A bound from hypervirial identities for a linear-plus-quartic potential in five dimensions

(a) A particle in five dimensions has H = −∇² + V with V = r⁴/2 + 4r (ħ²/2m = 1). E₀ is its lowest energy with angular momentum ℓ = 1. Bound E₀ from below using only the relations between the moments of an eigenstate.
(b) As in (a), with ℓ = 2.
(c) As in (a), with ℓ = 3.

Bounds are rounded outwards (lower ones down, upper ones up). Gaps and percentages come from the rounded numbers as printed.

(a) Writing ψ = rYf(r), with Y a spherical harmonic, makes f a radial function in 7 dimensions, with ∇²f = f″ + 6f′/r and weight r⁶.

In an eigenstate the commutator of H with rⁿ⁺¹ d/dr averages to zero. Eliminating f′² by the equation of motion leaves E⟨rⁿ⟩ = ⟨rⁿV + rⁿ⁺¹V′/(2n + 2)⟩ − (n(n − 5)(n + 5)/(4(n + 1)))⟨rⁿ⁻²⟩. A combination of these reads E⟨w⟩ = ⟨wU⟩, and if its weight w(r) is positive then E ≥ inf U.

Here
  n = 1: E⟨r⟩ = ⟨r⁵ + 5r² + 3/r⟩
The weight w = r gives wU = r⁵ + 5r² + 3/r, and
  r²(U − 33/4) = r⁶ + 5r³ − 33r²/4 + 3 = r(r − 1)²(r³ + 2r² + 3r + 9) + (27/4)(r − 2/3)² ≥ 0
so E₀ ≥ 33/4 = 8.25.

Upper bound. The mean energy of any trial state is at least E₀. The state f = e^(−a²r²/2) has ⟨rⁿ⁺²⟩/⟨rⁿ⟩ = (n + 7)/(2a²) and ⟨r⟩ = 16/(5√π·a), and kinetic energy 7a²/2. So ⟨H⟩ = 7a²/2 + 63/(8a⁴) + 64/(5√π·a), which has a minimum near a = 1.39, and a = 7/5 gives E₀ ≤ 343/50 + 5625/2744 + 64/(7√π) < 14.069.

So 8.250 ≤ E₀ ≤ 14.069, a gap of 41% of the height above the bottom of the well. Numerically (uncertified) E₀ ≈ 14.0525. On the same scale the lower bound misses it by 41%, and the upper by 0.12%.

(b) Writing ψ = r²Yf(r), with Y a spherical harmonic, makes f a radial function in 9 dimensions, with ∇²f = f″ + 8f′/r and weight r⁸.

Eliminating f′² by the equation of motion leaves E⟨rⁿ⟩ = ⟨rⁿV + rⁿ⁺¹V′/(2n + 2)⟩ − (n(n − 7)(n + 7)/(4(n + 1)))⟨rⁿ⁻²⟩.

Here
  n = 1: E⟨r⟩ = ⟨r⁵ + 5r² + 6/r⟩
The weight w = r gives wU = r⁵ + 5r² + 6/r, and
  r²(U − 23/2) = r⁶ + 5r³ − 23r²/2 + 6 = (r − 1)²(r⁴ + 2r³ + 3r² + 9r + 3/2) + 2(r − 3/2)² ≥ 0
so E₀ ≥ 23/2 = 11.5.

Upper bound. The state f = e^(−a²r²/2) has ⟨rⁿ⁺²⟩/⟨rⁿ⟩ = (n + 9)/(2a²) and ⟨r⟩ = 128/(35√π·a), and kinetic energy 9a²/2. So ⟨H⟩ = 9a²/2 + 99/(8a⁴) + 512/(35√π·a), which has a minimum near a = 1.42, and a = 11/8 gives E₀ ≤ 1089/128 + 4608/1331 + 4096/(385√π) < 17.973.

So 11.500 ≤ E₀ ≤ 17.973, a gap of 36% of the height above the bottom of the well. Numerically (uncertified) E₀ ≈ 17.9062. On the same scale the lower bound misses it by 36%, and the upper by 0.37%.

(c) Writing ψ = r³Yf(r), with Y a spherical harmonic, makes f a radial function in 11 dimensions, with ∇²f = f″ + 10f′/r and weight r¹⁰.

Eliminating f′² by the equation of motion leaves E⟨rⁿ⟩ = ⟨rⁿV + rⁿ⁺¹V′/(2n + 2)⟩ − (n(n − 9)(n + 9)/(4(n + 1)))⟨rⁿ⁻²⟩.

Here
  n = 1: E⟨r⟩ = ⟨r⁵ + 5r² + 10/r⟩
The weight w = r gives wU = r⁵ + 5r² + 10/r, and
  r²(U − 1143/80) = r⁶ + 5r³ − 1143r²/80 + 10 = (r − 5/4)²(r⁴ + 5r³/2 + 75r²/16 + 205r/16 + 1019/320) + (9261/1280)(r − 5/6)² ≥ 0
so E₀ ≥ 1143/80 > 14.28.

Upper bound. The state f = e^(−a²r²/2) has ⟨rⁿ⁺²⟩/⟨rⁿ⟩ = (n + 11)/(2a²) and ⟨r⟩ = 256/(63√π·a), and kinetic energy 11a²/2. So ⟨H⟩ = 11a²/2 + 143/(8a⁴) + 1024/(63√π·a), which has a minimum near a = 1.44, and a = 7/5 gives E₀ ≤ 539/50 + 89375/19208 + 5120/(441√π) < 21.99.

So 14.28 ≤ E₀ ≤ 21.99, a gap of 35% of the height above the bottom of the well. Numerically (uncertified) E₀ ≈ 21.899. On the same scale the lower bound misses it by 35%, and the upper by 0.42%.